Critical couplings of the well (1 + 2r)/(1 + r)⁶, from Birman–Schwinger traces

In the continuum in three dimensions, H = −∇² − g v(r) (ħ = 1, mass ½), with v(r) = (1 + 2r)/(1 + r)⁶. Bound states with ℓ = 0 appear at couplings g₁ < g₂ < …. Bound the first two from the sums Tₙ = Σⱼ gⱼ⁻ⁿ, then repeat for v multiplied by 1/(1 + r)² and for v multiplied by r/(1 + r).

Bounds are rounded outwards (lower ones down, upper ones up). Percentages come from the printed numbers.

At zero energy the reduced radial function obeys f″ = −g v f. Starting from f(∞) = 1, it is regular when the Jost function D(g), its value at r = 0, vanishes. With y = 1 + r and f = Σ(−g)ⁿfₙ, f₀ = 1, the step from v fₙ to fₙ₊₁ turns y^(−p) into y^(2−p)/((p − 1)(p − 2)). With D = Σ(−g)ⁿdₙ:

v f₀ = 2/y⁵ − 1/y⁶
f₁ = 1/(6y³) − 1/(20y⁴)
d₁ = 1/6 − 1/20 = 7/60 ≈ 0.1166667
v f₁ = 1/(3y⁸) − 4/(15y⁹) + 1/(20y¹⁰)
f₂ = 1/(126y⁶) − 1/(210y⁷) + 1/(1440y⁸)
d₂ = 1/126 − 1/210 + 1/1440 = 13/3360 ≈ 0.003869048
v f₂ = 1/(63y¹¹) − 11/(630y¹²) + 31/(5040y¹³) − 1/(1440y¹⁴)
f₃ = 1/(5670y⁹) − 1/(6300y¹⁰) + 31/(665280y¹¹) − 1/(224640y¹²)
d₃ = 1/5670 − 1/6300 + 31/665280 − 1/224640 = 15511/259459200 ≈ 0.00005978204
d₄ ≈ 5.325313×10⁻⁷, d₅ ≈ 3.082247×10⁻⁹, d₆ ≈ 1.251630×10⁻¹¹

Decimals are shown rounded, and later steps use unrounded values. D is the determinant Π(1 − g/gⱼ) of a positive kernel, so T₁ = d₁, T₂ = d₁T₁ − 2d₂, and so on by Newton's identities:

T₂ = 49/3600 − 13/1680 = 37/6300 ≈ 0.005873016
T₃ = 37/54000 − 13/28800 + 15511/86486400 = 1861/4504500 ≈ 0.0004131424
T₄ ≈ 0.00004819995 − 0.00002272298 + 6.974571×10⁻⁶ − 2.130125×10⁻⁶ ≈ 0.00003032142
T₅ ≈ 2.243414×10⁻⁶, T₆ ≈ 1.662721×10⁻⁷

Positivity means Tₙ^(−1/n) < g₁ < Tₙ₋₁/Tₙ. By Bonferroni's inequalities, the first zero of D cut off at order n is a lower bound for odd n and an upper one for even n. A validated node count gives 13.4857166 < g₁ < 13.4857167, and brackets give each printed bound's relative error, from the middle of that interval.

n | Tₙ^(−1/n) | Tₙ₋₁/Tₙ | zero at order n
1 | 8.5 (37%) | none | 8.5 (37%)
2 | 13.04 (3.3%) | 19.9 (48%) | none
3 | 13.426 (0.44%) | 14.22 (5.4%) | 13.12 (2.7%)
4 | 13.4760 (0.072%) | 13.63 (1.1%) | 13.519 (0.25%)
5 | 13.4839 (0.013%) | 13.516 (0.22%) | 13.4839 (0.013%)
6 | 13.48538 (0.0025%) | 13.4925 (0.050%) | 13.485791 (0.00055%)

Four traces also define a 2×2 Ritz problem, (T₁ − gT₂)(T₃ − gT₄) = (T₂ − gT₃)², or g² − 150.3221g + 1854.512 = 0. Its roots G₁ ≈ 13.5601 and G₂ ≈ 136.76 give g₁ ≤ 13.561, 1.9 times closer than T₃/T₄, and g₂ ≤ 136.8. Taking G₂⁻⁴ ≈ 2.86×10⁻⁹ out of T₄ raises that trace's bound from 13.47605 to g₁ ≥ 13.47636, which removes 3.2% of its error. Taking G₁⁻² ≈ 0.0054384 out of T₂ gives g₂ ≥ 47.9, which is 19% below the node count's g₂ ≈ 58.811.

For v multiplied by 1/(1 + r)²:
v f₀ = 2/y⁷ − 1/y⁸
f₁ = 1/(15y⁵) − 1/(42y⁶)
d₁ = 1/15 − 1/42 = 3/70 ≈ 0.04285714
v f₁ = 2/(15y¹²) − 4/(35y¹³) + 1/(42y¹⁴)
f₂ = 1/(825y¹⁰) − 1/(1155y¹¹) + 1/(6552y¹²)
d₂ = 1/825 − 1/1155 + 1/6552 = 899/1801800 ≈ 0.0004989455
v f₂ = 2/(825y¹⁷) − 17/(5775y¹⁸) + 211/(180180y¹⁹) − 1/(6552y²⁰)
f₃ = 1/(99000y¹⁵) − 1/(92400y¹⁶) + 211/(55135080y¹⁷) − 1/(2240784y¹⁸)
d₃ = 1/99000 − 1/92400 + 211/55135080 − 1/2240784 = 3869/1454953500 ≈ 2.659192×10⁻⁶
d₄ ≈ 8.094349×10⁻⁹
T₂ = 9/4900 − 899/900900 = 529/630630 ≈ 0.0008388437
T₃ = 529/14714700 − 899/42042000 + 3869/484984500 = 85721/3802278480 ≈ 0.00002254464
T₄ ≈ 9.6619886×10⁻⁷ − 4.1853729×10⁻⁷ + 1.1396535×10⁻⁷ − 3.237740×10⁻⁸ ≈ 6.292495×10⁻⁷
Then g² − 411.4358g + 13407.76 = 0, so 35.506 ≤ g₁ ≤ 35.69 and, from T₂, 136 ≤ g₂ ≤ 376.

For v multiplied by r/(1 + r):
v f₀ = 2/y⁵ − 3/y⁶ + 1/y⁷
f₁ = 1/(6y³) − 3/(20y⁴) + 1/(30y⁵)
d₁ = 1/6 − 3/20 + 1/30 = 1/20 = 0.05
v f₁ = 1/(3y⁸) − 4/(5y⁹) + 41/(60y¹⁰) − 1/(4y¹¹) + 1/(30y¹²)
f₂ = 1/(126y⁶) − 1/(70y⁷) + 41/(4320y⁸) − 1/(360y⁹) + 1/(3300y¹⁰)
d₂ = 1/126 − 1/70 + 41/4320 − 1/360 + 1/3300 = 1109/1663200 ≈ 0.0006667869
v f₂ = 1/(63y¹¹) − 11/(210y¹²) + 211/(3024y¹³) − 487/(10080y¹⁴) + 4379/(237600y¹⁵) − 73/(19800y¹⁶) + 1/(3300y¹⁷)
f₃ = 1/(5670y⁹) − 1/(2100y¹⁰) + 211/(399168y¹¹) − 487/(1572480y¹²) + 4379/(43243200y¹³) − 73/(4158000y¹⁴) + 1/(792000y¹⁵)
d₃ = 53/13104000 ≈ 4.044567×10⁻⁶
d₄ = 9337/668532480000
T₂ = 1/400 − 1109/831600 = 97/83160 ≈ 0.001166426
T₃ = 97/1663200 − 1109/33264000 + 53/4368000 = 107/2882880 ≈ 0.00003711566
T₄ = 107/57657600 − 107573/138311712000 + 53/262080000 − 9337/167133120000 ≈ 1.224388×10⁻⁶
Then g² − 354.3817g + 9789.940 = 0, so 30.062 ≤ g₁ ≤ 30.20 and, from T₂, 119 ≤ g₂ ≤ 325.

In these two cases node counts give g₁ ≈ 35.525 and 30.077, and g₂ ≈ 165.90 and 144.49, so g₂/g₁ goes from 4.36 to 4.67 and 4.80. Bargmann's 1/T₁ now falls short of g₁ by 34% and 34%, and T₂^(−1/2) by 2.8% and 2.6%.